Density-matrix bounds for BeO⁺ as its bond stretches, (7e, 8o)

The bond length is set to r = 1.2, 1.46, 1.8, 2.1, 2.5, 2.9 and 3.7 Å. At each point H is the Coulomb Hamiltonian of 7 electrons in the 8 natural orbitals of a ²B₂ CASSCF/cc-pVDZ solution, with 2 inner orbitals (2 a₁) kept full. This finite model is defined by its integrals in double precision, and its lower bounds say nothing about the continuum.

Orbitals at 1.46 Å (C2v labels; outer means beyond the valence shells):
1 (a₁): O 2sσ
2 (a₁): O 2pσ
3 (b₁), 4 (b₂): O 2pπ
5 (b₁): partly outer O pπ
6 (a₁): partly outer O pσ
7 (b₂): partly outer O pπ
8 (a₁): outer O sσ

E(r) is H's lowest doublet eigenvalue, in millihartree (mEh) from −89.124 hartree. The correlation energy will mean its depth below Φ, the high-spin determinant of these orbitals with most weight in that state. How do the lower bounds hold up along this path, and what do they prove about its shape?

Energy bounds are rounded outwards (lower ones down, upper ones up). The gaps and percentages that follow come from the printed numbers.

⟨H⟩ is linear in the one- and two-electron density matrices (the moments), so its minimum under conditions that every state obeys is a lower bound, here certified in interval arithmetic. The minimizing moments are called the optimum. With annihilators a, occupations n = a†a and their total N, ⟨B†B⟩ ≥ 0 for any linear combination B of monomials aa (D), a†a† (Q) or a†a (G). For aaa (T1) or a†aa (T2), the three-electron terms cancel in ⟨B†B + BB†⟩ ≥ 0. With S_z = S = 1/2, the sum rules are ⟨X(N↑ − 4)⟩ = ⟨X(N↓ − 3)⟩ = ⟨XS₊⟩ = 0 for X = 1 or a†a.

Full CI gives the trial state Ψ (²B₂), which is numerically exact, so the gaps below are the lower bounds' own slack.
r | natural occupations | weight of Φ | correlation energy | E ≤
1.2 Å | 1.99 1.98 1.97 0.99 0.03 0.02 0.01 0.01 | 0.97 | 98.6 | −45.349
1.46 Å | 1.99 1.97 1.97 0.99 0.03 0.03 0.01 0.01 | 0.96 | 109 | −109.207
1.8 Å | 1.99 1.97 1.95 0.99 0.05 0.03 0.01 0.01 | 0.95 | 121 | −69.705
2.1 Å | 1.99 1.98 1.84 0.99 0.16 0.02 0.01 0.01 | 0.89 | 133 | −21.909
2.5 Å | 1.99 1.98 1.47 1.00 0.53 0.02 0.01 0.01 | 0.65 | 180 | 4.981
2.9 Å | 1.99 1.98 1.25 1.00 0.75 0.01 0.01 0.01 | 0.51 | 223 | 13.129
3.7 Å | 1.99 1.99 1.07 1.00 0.93 0.01 0.01 0.01 | 0.41 | 279 | 16.891
At 2.9 Å and 3.7 Å, Φ is a poor reference. It may lie well above the Hartree–Fock determinant, which would make the relative gaps there look smaller.

Lower bounds, with each gap as a share of the correlation energy:
r | DQ | DQG | DQG+T1 | DQG+T1+T2
1.2 Å | −615 (578%) | −60.76 (16%) | −52.69 (7.4%) | −45.640 (0.30%)
1.46 Å | −732 (571%) | −125.27 (15%) | −117.07 (7.2%) | −109.603 (0.36%)
1.8 Å | −729 (545%) | −86.79 (14%) | −78.28 (7.1%) | −70.262 (0.46%)
2.1 Å | −641 (465%) | −41.00 (14%) | −32.07 (7.6%) | −22.457 (0.41%)
2.5 Å | −581 (326%) | −12.69 (9.8%) | −6.18 (6.2%) | 4.513 (0.26%)
2.9 Å | −567 (260%) | −3.35 (7.4%) | 2.24 (4.9%) | 12.719 (0.18%)
3.7 Å | −558 (206%) | 1.26 (5.6%) | 6.62 (3.7%) | 16.528 (0.13%)
mean seconds | 0.5 | 0.7 | 1.4 | 12

Next is the DQG optimum, uncertified. An eigenvalue is the least value of a condition's mean square over B with coefficients of norm 1 (– if above −10⁻⁵). At every point another doublet is so close that the optimum may resemble a mixture of states.
r | DQG gap | largest difference from Ψ's occupations | T1 eigenvalue | T2 eigenvalue | gap closed by T1
1.2 Å | 15.411 | 0.39 | −0.0050 | −0.0080 | 52%
1.46 Å | 16.063 | 0.37 | −0.0062 | −0.0097 | 51%
1.8 Å | 17.085 | 0.37 | −0.0089 | −0.012 | 50%
2.1 Å | 19.091 | 0.39 | −0.0092 | −0.013 | 47%
2.5 Å | 17.671 | 0.42 | −0.0093 | −0.015 | 37%
2.9 Å | 16.479 | 0.45 | −0.0094 | −0.014 | 34%
3.7 Å | 15.631 | 0.47 | −0.010 | −0.014 | 34%

At 1.46 Å, Ψ has the leading weights |22210000⟩ 0.959, |21111100⟩ 0.0085, |22012000⟩ 0.0062 (digits are occupations of that point's natural orbitals, in order). The DQG optimum violates T1, for example on orbitals 1 [O 2sσ] and 3, 4 [O 2pπ]. For B = a₄↓a₃↓a₁↑ (braces are anticommutators), {B†, B} = n₁↑n₃↓n₄↓ + (1−n₁↑)(1−n₃↓)(1−n₄↓) = 1 − n₁↑ − n₃↓ − n₄↓ + n₁↑n₃↓ + n₁↑n₄↓ + n₃↓n₄↓ has the mean 0.003 in Ψ, but −0.002 in that optimum. Alone, this inequality gains next to nothing.

That optimum also violates T2, for example on orbitals 3, 4 [O 2pπ] and 5 [partly outer O pπ]. Take B₁ = a†₃↑a₅↓a₄↓ and B₂ = a†₅↑a₄↓a₃↓.
rounded mean of | Ψ | DQG
{B₁†, B₁} = (1−n₃↑)n₄↓n₅↓ + n₃↑(1−n₄↓)(1−n₅↓) = n₃↑ − n₃↑n₄↓ − n₃↑n₅↓ + n₄↓n₅↓ | 0.9738 | 0.6188
{B₂†, B₂} = n₃↓n₄↓(1−n₅↑) + (1−n₃↓)(1−n₄↓)n₅↑ | 0.0093 | 0.0027
{B₁†, B₂} = [n₄↓ + (1−n₄↓)]a†₅↑a†₅↓a₃↓a₃↑ = a†₅↑a†₅↓a₃↓a₃↑ | −0.0794 | −0.0573
In the last column the cross term's size exceeds the Cauchy–Schwarz limit √(0.6188×0.0027) = 0.0409. For B = B₁ + 8B₂, ⟨B†B + BB†⟩ = 0.6188 + 64×0.0027 − 16×0.0573 = −0.1252, against 0.2986 in Ψ. Alone, this 2×2 block gains next to nothing.

At 2.1 Å, where the DQG gap is largest in mEh, Ψ has the leading weights |22210000⟩ 0.890, |22012000⟩ 0.059, |22111000⟩ 0.022. The DQG optimum violates T1, for example on orbitals 3 [σ], 4 [O 2pπ], 5 [σ*] and 8 [outer O pπ]. Take B₁ = a₈↑a₅↑a₄↓ and B₂ = a₈↑a₄↑a₃↓.
rounded mean of | Ψ | DQG
{B₁†, B₁} = n₄↓n₅↑n₈↑ + (1−n₄↓)(1−n₅↑)(1−n₈↑) = 1 − n₄↓ − n₅↑ − n₈↑ + n₄↓n₅↑ + n₄↓n₈↑ + n₅↑n₈↑ | 0.906 | 0.553
{B₂†, B₂} = n₃↓n₄↑n₈↑ + (1−n₃↓)(1−n₄↑)(1−n₈↑) | 0.016 | 0.009
{B₁†, B₂} = [n₈↑ + (1−n₈↑)]a†₄↓a†₅↑a₄↑a₃↓ = a†₄↓a†₅↑a₄↑a₃↓ | 0.115 | 0.084
In the last column the cross term's size exceeds the Cauchy–Schwarz limit √(0.553×0.009) = 0.071. For B = B₁ − 5B₂, ⟨B†B + BB†⟩ = 0.553 + 25×0.009 − 10×0.084 = −0.062, against 0.156 in Ψ. Alone, this 2×2 block gives E ≥ −40.89, closing 0.6% of the gap.

That optimum also violates T2, for example on orbitals 2 [O 2pπ], 3 [σ], 4 [O 2pπ], 5 [σ*] and 6 [outer O pπ]. Take B₁ = a†₃↑a₆↓a₄↓ and B₂ = a†₅↑a₄↓a₂↓.
rounded mean of | Ψ | DQG
{B₁†, B₁} = (1−n₃↑)n₄↓n₆↓ + n₃↑(1−n₄↓)(1−n₆↓) = n₃↑ − n₃↑n₄↓ − n₃↑n₆↓ + n₄↓n₆↓ | 0.9049 | 0.5541
{B₂†, B₂} = n₂↓n₄↓(1−n₅↑) + (1−n₂↓)(1−n₄↓)n₅↑ | 0.0054 | 0.0005
{B₁†, B₂} = −[n₄↓ + (1−n₄↓)]a†₅↑a†₆↓a₃↑a₂↓ = −a†₅↑a†₆↓a₃↑a₂↓ | 0.0506 | 0.0445
In the last column the cross term's size exceeds the Cauchy–Schwarz limit √(0.5541×0.0005) = 0.0166. For B = B₁ − 8B₂, ⟨B†B + BB†⟩ = 0.5541 + 64×0.0005 − 16×0.0445 = −0.1259, against 0.4409 in Ψ. Alone, this 2×2 block gives E ≥ −40.97, closing 0.2% of the gap.

At 3.7 Å, Ψ has the leading weights |22210000⟩ 0.406, |22012000⟩ 0.336, |22111000⟩ 0.243. The DQG optimum violates T2, for example on orbitals 2 [O 2pπ], 3 [σ], 4 [O 2pπ] and 5 [σ*]. Take B₁ = a†₅↑a₄↓a₂↓ and B₂ = a†₃↑a₄↓a₂↓.
rounded mean of | Ψ | DQG
{B₁†, B₁} = n₂↓n₄↓(1−n₅↑) + (1−n₂↓)(1−n₄↓)n₅↑ = n₅↑ + n₂↓n₄↓ − n₂↓n₅↑ − n₄↓n₅↑ | 0.0036 | 0.0000
{B₂†, B₂} = n₂↓(1−n₃↑)n₄↓ + (1−n₂↓)n₃↑(1−n₄↓) | 0.0037 | −0.0004
{B₁†, B₂} = −[n₂↓n₄↓ − (1−n₂↓)(1−n₄↓)]a†₃↑a₅↑ = (1 − n₂↓ − n₄↓)a†₃↑a₅↑ | 0.0017 | 0.0037
The last column's −0.0004 for B₂ is already impossible, and the cross term makes it worse. For B = B₁ − B₂, ⟨B†B + BB†⟩ = 0.0000 − 0.0004 − 2×0.0037 = −0.0078, against 0.0039 in Ψ. Alone, this 2×2 block, the better of two tried, gives E ≥ 1.30, closing 0.3% of the gap.

One point's lower bound and another's upper bound enclose E(3.7 Å) − E(1.46 Å), which the trial energies put at 126.098.
conditions | at least | at most | width over that
DQG | 1.26 − (−109.207) = 110.467 | 16.891 − (−125.27) = 142.161 | 25%
DQG+T1 | 6.62 − (−109.207) = 115.827 | 16.891 − (−117.07) = 133.961 | 14%
DQG+T1+T2 | 16.528 − (−109.207) = 125.735 | 16.891 − (−109.603) = 126.494 | 0.60%
DQG proves that 1.46 Å is the lowest of these points in this orbital space, whereas DQ cannot rule out 1.2 Å, 1.8 Å, 2.1 Å, 2.5 Å, 2.9 Å or 3.7 Å.